Dicke model of 5 qubits with a diamagnetic term

N = 5 qubits with Pauli matrices X, Y, Z couple to an untruncated mode through q = a + a† and y = ΣXᵢ/√N. In units of a's quantum,
H = a†a + 0.125ΣZᵢ + 0.1q² + 0.4qy.
Enclose the ground energy E over all spin sectors, and ⟨q²⟩.

Bounds are rounded outwards (lower ones down, upper ones up), and product states' energies are rounded up. Gaps come from the printed numbers.

With |A|² = A†A, a†a = |a − a†|²/4 + q²/4 − 1/2, so the commuting coordinates x = (q, y) have the potential xᵀKx/4, with K = [1.4, 0.8; 0.8, 0]. The qubits' splitting is Δ = 0.25. If their total spin were an oscillator (Holstein–Primakoff), the squared frequencies would be the eigenvalues of diag(1, 0.25)(K + diag(0, 0.25)), so z² − 1.4625z − 0.0725 = 0 and z ≈ −0.0480, 1.51. A negative root means that ⟨X⟩ = 0 is unstable at large N, so there is no estimate. A product state with ⟨X⟩ = 0.837, and each mode in its best Gaussian state, gives E ≤ −0.6507. Ritz's method on 486 permutation-symmetric states about ⟨X⟩ = 0 gives E ≤ −0.7099, a gain of C ≈ 0.0592.

From below, subtract |A|²/4 for one operator A on each mode and each qubit, as if the ground state were a Gaussian in x.
For a: A = (a − a†) + 1.166q + 0.65y. Its commutator leaves (1.166 − 1)/2 = 0.083.
For a qubit: A = −icY + 0.683(X − y/√5) + (0.2q + 0.208y)/√5. Its own X has the weight 0.683 + (0.208 − 0.683)/5 = 0.588, so c = 0.25/0.588 ≈ 0.42517 makes the commutator supply 0.125Z. In the sum over the group, Σ(X − y/√N)² = N − y² and its cross terms cancel, so the group costs 5(c² + 0.683²)/4 ≤ 0.8091.
Let W's rows be the linear forms in x that end each A. What is left of K is
K + diag(0, 0.683²) − WᵀW = [0.000444, 0.0005; 0.0005, 0.000725].
That is positive semidefinite, with the nonzero pivots 4.4e-4, 1.6e-4, so E ≥ 0.083 − 0.8091 = −0.7261.

With more digits, and with parts of W left out:
restriction | lower bound | gap/C | time
no x in the mode's A (adiabatic) | −1.243 | 9.0 | 10 ms
W diagonal | −1.159 | 7.6 | 10 ms
no q in the qubits' A | −0.736 | 0.44 | 10 ms
no y in the mode's A | −1.086 | 6.4 | 10 ms
no restriction | −0.7258 | 0.27 | 10 ms

Re-optimized squares give H + 0.05q² ≥ −0.6438 and H − 0.05q² ≥ −0.8327. Subtracting E ≤ −0.7099 and dividing shows 1.322 ≤ ⟨q²⟩ ≤ 2.456 in the ground state, where a's vacuum has 1.

With one thing changed, and C taken afresh in each row:
change | product state's ⟨X⟩ | its energy | oscillator estimate | E | gap/C
mode–qubit couplings × 0.25 | 0 | −0.5333920 | −0.5394938 | [−0.5394527, −0.5394501] | 4.3e-4
× 0.5 | 0 | −0.533392 | −0.561090 | [−0.559984, −0.559893] | 0.0034
× 0.75 | 0.234 | −0.5336 | unstable | [−0.6068, −0.6050] | 0.025
× 1.5 | 0.97 | −1.270 | unstable | [−1.310, −1.281] | 2.6
× 2 | 0.991 | −2.2368 | unstable | [−2.2599, −2.2408] | 4.8
each N × 4 | 0.837 | −2.877 | unstable | [−2.946, −2.907] | 1.3
each N × 20 | 0.837 | −14.754 | unstable | [−14.821, −14.782] | 1.4